Which excitation classes a density-matrix bound needs: oxirene (C₂H₂O), (8e, 8o)

The model geometry is planar C2v, with these bond lengths in Å: C1–C2 1.27; each C–O 1.48; C1–H1, C2–H2 1.08. Angle: H1–C1–C2 162°. H is the Coulomb Hamiltonian of 8 electrons in the 8 natural orbitals of a ¹A₁ CASSCF/cc-pVDZ solution, with 7 inner orbitals (4 a₁, 1 b₁, 2 b₂) kept full. This finite model is defined by its integrals in double precision, and its lower bounds say nothing about the continuum.

Orbitals (C2v labels; main atomic weights):
1 (a₁): σ(C–C, C–H); C 2s 47%, H 1s 35%
2 (b₂): σ(C–H); H 1s 40%, C 2p 36%
3 (a₁): σ(C1–C2); C 2p 82%
4 (b₁): π(C1–C2); C 2p 97%
5 (a₂): π*(C1–C2); C 2p 99%
6 (b₂): σ*(C–C, C–H); C 2s 48%, C 2p 29%
7 (a₁): σ*(C–H); H 1s 55%, C 2s 24%
8 (b₂): σ*(C–C, C–H); C 2p 53%, H 1s 37%

The determinant Φ with occupations |22220000⟩ lies at −151.5919 hartree. E is H's lowest singlet eigenvalue, in millihartree (mEh) from there, and −E will be called the correlation energy. If operators are sorted by whether each index is filled or empty in Φ, which classes tighten the lower bound?

Energy bounds are rounded outwards (lower ones down, upper ones up). The gaps and percentages that follow come from the printed numbers.

⟨H⟩ is linear in the one- and two-electron density matrices (the moments), so its minimum under conditions that every state obeys is a lower bound, here certified in interval arithmetic. The minimizing moments are called the optimum. With annihilators a, occupations n = a†a and their total N, ⟨B†B⟩ ≥ 0 for any linear combination B of monomials aa (D), a†a† (Q) or a†a (G). For aaa (T1) or a†aa (T2), the three-electron terms cancel in ⟨B†B + BB†⟩ ≥ 0. The moments are spin-invariant, and obey the sum rules ⟨X(N − 8)⟩ = ⟨XS_z⟩ = 0 for X = 1 or a†a.

Full CI (480 ¹A₁ functions) gives a state Ψ with the leading weights |22220000⟩ 0.928, |22202000⟩ 0.033, |22111100⟩ 0.0071, |12211100⟩ 0.0039, |22111001⟩ 0.0028, |11220110⟩ 0.0028 and occupations 1.981, 1.981, 1.976, 1.914, 0.087, 0.027, 0.019, 0.015. Ψ proves E ≤ −104.059 and is numerically exact, so a lower bound's gap to that is its own slack. DQG gives E ≥ −117.05 in 0.09 s, a gap of 12.991 mEh, or 12% of the correlation energy.

Write o for an annihilator on the filled orbitals 1, 2, 3 and 4, and v for one on the empty 5, 6, 7 and 8. The column Φ has ⟨B†B⟩, or ⟨B†B + BB†⟩, in Φ for a monomial B on distinct spin orbitals. Moments are uncertified. Barring one class of monomials from the B of DQG gives:
class | monomials | Φ | E ≥ without it | factor on the gap
oo (D) | C(8,2) = 28 | 1 | −120.94 | ×1.30
ov (D) | 8×8 = 64 | 0 | −118.09 | ×1.08
vv (D) | C(8,2) = 28 | 0 | −121.03 | ×1.31
o†o† (Q) | C(8,2) = 28 | 0 | −122.07 | ×1.39
o†v† (Q) | 8×8 = 64 | 0 | −117.87 | ×1.06
v†v† (Q) | C(8,2) = 28 | 1 | −122.03 | ×1.38
o†o (G) | 8×8 = 64 | 0 | −189.7 | ×6.59
o†v (G) | 8×8 = 64 | 0 | −428 | ×24.9
v†o (G) | 8×8 = 64 | 1 | −401 | ×22.9
v†v (G) | 8×8 = 64 | 0 | −195.2 | ×7.02

Without vv, the optimum violates D, for example on orbitals 4 [π(C1–C2)], 5 [π*(C1–C2)] and 8 [σ*(C–C, C–H)]. Take B₁ = a₄↓a₄↑, B₂ = a₅↓a₅↑ and B₃ = a₈↓a₈↑.
rounded mean of | Ψ | optimum
B₁†B₁ = n₄↑n₄↓ | 0.949 | 0.941
B₂†B₂ = n₅↑n₅↓ | 0.035 | 0.041
B₃†B₃ = n₈↑n₈↓ | 0.002 | 0.001
B₁†B₂ = a†₄↑a†₄↓a₅↓a₅↑ | −0.179 | −0.190
B₁†B₃ = a†₄↑a†₄↓a₈↓a₈↑ | −0.002 | −0.024
B₂†B₃ = a†₅↑a†₅↓a₈↓a₈↑ | 0.001 | −0.010
For B = B₁ + 4B₂ + 4B₃, the last column gives ⟨B†B⟩ = 0.941 + 16×0.041 + 16×0.001 − 8×0.190 − 8×0.024 − 32×0.010 = −0.419, against 0.125 in Ψ.

Without o†o†, the optimum violates Q, for example on orbitals 2 [σ(C–H)], 4 [π(C1–C2)] and 5 [π*(C1–C2)]. Take B₁ = a†₅↑a†₅↓, B₂ = a†₄↑a†₄↓ and B₃ = a†₂↑a†₂↓.
rounded mean of | Ψ | optimum
B₁†B₁ = (1−n₅↑)(1−n₅↓) = 1 − n₅↑ − n₅↓ + n₅↑n₅↓ | 0.948 | 0.946
B₂†B₂ = (1−n₄↑)(1−n₄↓) = 1 − n₄↑ − n₄↓ + n₄↑n₄↓ | 0.034 | 0.042
B₃†B₃ = (1−n₂↑)(1−n₂↓) = 1 − n₂↑ − n₂↓ + n₂↑n₂↓ | 0.004 | 0.009
B₁†B₂ = a₅↓a₅↑a†₄↑a†₄↓ = a†₄↑a†₄↓a₅↓a₅↑ | −0.179 | −0.185
B₁†B₃ = a₅↓a₅↑a†₂↑a†₂↓ = a†₂↑a†₂↓a₅↓a₅↑ | −0.019 | −0.074
B₂†B₃ = a₄↓a₄↑a†₂↑a†₂↓ = a†₂↑a†₂↓a₄↓a₄↑ | 0.004 | −0.005
For B = B₁ + 3B₂ + 3B₃, the last column gives ⟨B†B⟩ = 0.946 + 9×0.042 + 9×0.009 − 6×0.185 − 6×0.074 − 18×0.005 = −0.239, against 0.174 in Ψ.

Without o†v, the optimum violates G, for example on orbitals 3 [σ(C1–C2)], 4 [π(C1–C2)], 5 [π*(C1–C2)] and 6 [σ*(C–C, C–H)]. Take B₁ = a†₅↑a₄↑, B₂ = a†₄↓a₅↓ and B₃ = a†₃↑a₆↑.
rounded mean of | Ψ | optimum
B₁†B₁ = n₄↑(1−n₅↑) = n₄↑ − n₄↑n₅↑ | 0.954 | 0.922
B₂†B₂ = (1−n₄↓)n₅↓ = n₅↓ − n₄↓n₅↓ | 0.040 | 0.074
B₃†B₃ = (1−n₃↑)n₆↑ = n₆↑ − n₃↑n₆↑ | 0.006 | 0.064
B₁†B₂ = a†₄↑a₅↑a†₄↓a₅↓ = a†₄↑a†₄↓a₅↓a₅↑ | −0.179 | −0.260
B₁†B₃ = a†₄↑a₅↑a†₃↑a₆↑ = −a†₃↑a†₄↑a₆↑a₅↑ | −0.030 | −0.196
B₂†B₃ = a†₅↓a₄↓a†₃↑a₆↑ = −a†₃↑a†₅↓a₆↑a₄↓ | 0.008 | −0.003
For B = B₁ + 2B₂ + 2B₃, the last column gives ⟨B†B⟩ = 0.922 + 4×0.074 + 4×0.064 − 4×0.260 − 4×0.196 − 8×0.003 = −0.374, against 0.366 in Ψ.

Now add one three-index class to DQG. An eigenvalue is the least value of a condition's mean square over B with coefficients of norm 1, here at the DQG optimum (– if above −10⁻⁵).
class | monomials | Φ | eigenvalue | E ≥ | gap closed
ooo (T1) | C(8,3) = 56 | 1 | – | −117.05 | 0%
oov (T1) | C(8,2)×8 = 224 | 0 | −0.0044 | −112.22 | 37%
ovv (T1) | 8×C(8,2) = 224 | 0 | −0.0039 | −113.12 | 30%
vvv (T1) | C(8,3) = 56 | 1 | – | −117.05 | 0%
o†oo (T2) | 8×C(8,2) = 224 | 0 | −0.0023 | −116.55 | 3.8%
o†ov (T2) | 8×8×8 = 512 | 0 | −0.0048 | −111.99 | 39%
o†vv (T2) | 8×C(8,2) = 224 | 1 | – | −117.05 | 0%
v†oo (T2) | 8×C(8,2) = 224 | 1 | – | −117.05 | 0%
v†ov (T2) | 8×8×8 = 512 | 0 | −0.0047 | −113.59 | 27%
v†vv (T2) | 8×C(8,2) = 224 | 0 | −0.0021 | −116.90 | 1.2%

Within o†ov, the DQG optimum violates T2, for example on orbitals 1 [σ(C–C, C–H)], 2 [σ(C–H)], 3 [σ(C1–C2)], 4 [π(C1–C2)], 6 [σ*(C–C, C–H)], 7 [σ*(C–H)] and 8 [σ*(C–C, C–H)]. Take B₁ = a†₄↓a₈↑a₁↑, B₂ = a†₄↓a₆↑a₃↑ and B₃ = a†₄↓a₇↑a₂↑ (braces are anticommutators).
rounded mean of | Ψ | DQG
{B₁†, B₁} = n₁↑(1−n₄↓)n₈↑ + (1−n₁↑)n₄↓(1−n₈↑) = n₄↓ − n₁↑n₄↓ + n₁↑n₈↑ − n₄↓n₈↑ | 0.0067 | 0.0049
{B₂†, B₂} = n₃↑(1−n₄↓)n₆↑ + (1−n₃↑)n₄↓(1−n₆↑) | 0.0055 | 0.0039
{B₃†, B₃} = n₂↑(1−n₄↓)n₇↑ + (1−n₂↑)n₄↓(1−n₇↑) | 0.0047 | 0.0023
{B₁†, B₂} = [(1−n₄↓) + n₄↓]a†₁↑a†₈↑a₆↑a₃↑ = a†₁↑a†₈↑a₆↑a₃↑ | 0.0031 | 0.0035
{B₁†, B₃} = [(1−n₄↓) + n₄↓]a†₁↑a†₈↑a₇↑a₂↑ = a†₁↑a†₈↑a₇↑a₂↑ | 0.0026 | 0.0018
{B₂†, B₃} = [(1−n₄↓) + n₄↓]a†₃↑a†₆↑a₇↑a₂↑ = a†₃↑a†₆↑a₇↑a₂↑ | −0.0016 | −0.0021
For B = B₁ − B₂ − B₃, the last column gives ⟨B†B + BB†⟩ = 0.0049 + 0.0039 + 0.0023 − 2×0.0035 − 2×0.0018 − 2×0.0021 = −0.0037, against 0.0023 in Ψ. Alone, this 3×3 block gives E ≥ −116.83, closing 1.7% of the gap.

Two classes in the same B also bring their cross terms. The best six of the 21 pairs within T1 or T2:
pair | their separate shares | E ≥ | gap closed
oov with ovv | 37% and 30% | −109.56 | 58%
ovv with ooo | 30% and 0% | −109.77 | 56%
o†ov with v†vv | 39% and 1.2% | −109.81 | 56%
o†ov with v†ov | 39% and 27% | −109.83 | 56%
o†oo with v†ov | 3.8% and 27% | −109.92 | 55%
oov with vvv | 37% and 0% | −110.26 | 52%

Across oov and ovv, the DQG optimum violates T1, for example on orbitals 1 [σ(C–C, C–H)], 3 [σ(C1–C2)], 4 [π(C1–C2)], 5 [π*(C1–C2)], 6 [σ*(C–C, C–H)], 7 [σ*(C–H)] and 8 [σ*(C–C, C–H)]. Take B₁ = a₈↑a₇↑a₁↑, B₂ = a₇↑a₆↑a₃↑ and B₃ = a₅↑a₄↑a₁↑, with {B₂†, B₃} = 0.
rounded mean of | Ψ | DQG
{B₁†, B₁} = n₁↑n₇↑n₈↑ + (1−n₁↑)(1−n₇↑)(1−n₈↑) = 1 − n₁↑ − n₇↑ − n₈↑ + n₁↑n₇↑ + n₁↑n₈↑ + n₇↑n₈↑ | 0.00481 | 0.00421
{B₂†, B₂} = n₃↑n₆↑n₇↑ + (1−n₃↑)(1−n₆↑)(1−n₇↑) | 0.00395 | 0.00284
{B₃†, B₃} = n₁↑n₄↑n₅↑ + (1−n₁↑)(1−n₄↑)(1−n₅↑) | 0.00153 | 0.00014
{B₁†, B₂} = −[n₇↑ + (1−n₇↑)]a†₁↑a†₈↑a₆↑a₃↑ = −a†₁↑a†₈↑a₆↑a₃↑ | −0.00312 | −0.00353
{B₁†, B₃} = [n₁↑ + (1−n₁↑)]a†₇↑a†₈↑a₅↑a₄↑ = a†₇↑a†₈↑a₅↑a₄↑ | 0.00000 | −0.00064
For B = B₁ + B₂ + B₃, the last column gives ⟨B†B + BB†⟩ = 0.00421 + 0.00284 + 0.00014 − 2×0.00353 − 2×0.00064 = −0.00115, against 0.00405 in Ψ. Alone, this 3×3 block gains next to nothing.

Across ovv and ooo, the DQG optimum violates T1, for example on orbitals 1 [σ(C–C, C–H)], 2 [σ(C–H)], 4 [π(C1–C2)] and 5 [π*(C1–C2)]. Take B₁ = a₄↑a₂↓a₂↑, B₂ = a₄↑a₁↓a₁↑ and B₃ = a₅↓a₅↑a₄↑.
rounded mean of | Ψ | DQG
{B₁†, B₁} = n₂↑n₂↓n₄↑ + (1−n₂↑)(1−n₂↓)(1−n₄↑) = 1 − n₂↑ − n₂↓ − n₄↑ + n₂↑n₂↓ + n₂↑n₄↑ + n₂↓n₄↑ | 0.9440 | 0.9438
{B₂†, B₂} = n₁↑n₁↓n₄↑ + (1−n₁↑)(1−n₁↓)(1−n₄↑) | 0.9441 | 0.9399
{B₃†, B₃} = n₄↑n₅↑n₅↓ + (1−n₄↑)(1−n₅↑)(1−n₅↓) | 0.0013 | 0.0023
{B₁†, B₂} = [n₄↑ + (1−n₄↑)]a†₂↑a†₂↓a₁↓a₁↑ = a†₂↑a†₂↓a₁↓a₁↑ | 0.0033 | 0.0032
{B₁†, B₃} = [n₄↑ + (1−n₄↑)]a†₂↑a†₂↓a₅↓a₅↑ = a†₂↑a†₂↓a₅↓a₅↑ | −0.0194 | −0.0438
{B₂†, B₃} = [n₄↑ + (1−n₄↑)]a†₁↑a†₁↓a₅↓a₅↑ = a†₁↑a†₁↓a₅↓a₅↑ | −0.0163 | −0.0396
For B = B₁ + B₂ + 17B₃, the last column gives ⟨B†B + BB†⟩ = 0.9438 + 0.9399 + 289×0.0023 + 2×0.0032 − 34×0.0438 − 34×0.0396 = −0.2808, against 1.0566 in Ψ. Alone, this 3×3 block gives E ≥ −117.00, closing 0.4% of the gap.

From the best pair, classes are added according to the eigenvalue that they expose at the last optimum.
added | eigenvalue | spin-adapted operators | E ≥ | gap over −E | DQG gap closed | seconds
oov, ovv | −0.0049 | 176 | −109.56 | 5.3% | 58% | 0.2
ooo | −0.0018 | 200 | −107.56 | 3.4% | 73% | 0.3
o†ov | −0.00070 | 392 | −107.38 | 3.2% | 74% | 0.4
v†vv | −0.00062 | 480 | −106.93 | 2.8% | 78% | 0.5
v†oo | −0.00070 | 568 | −105.893 | 1.8% | 86% | 0.6
vvv | −0.00034 | 592 | −105.620 | 1.5% | 88% | 0.6
v†ov | −0.00024 | 784 | −105.243 | 1.1% | 91% | 0.9
o†oo | −0.00032 | 872 | −104.759 | 0.67% | 95% | 1.3
o†vv | −0.00010 | 960 | −104.380 | 0.31% | 98% | 1.6

With 18% of the operators, oov and ovv bring 59% of what all of T1 and T2 bring.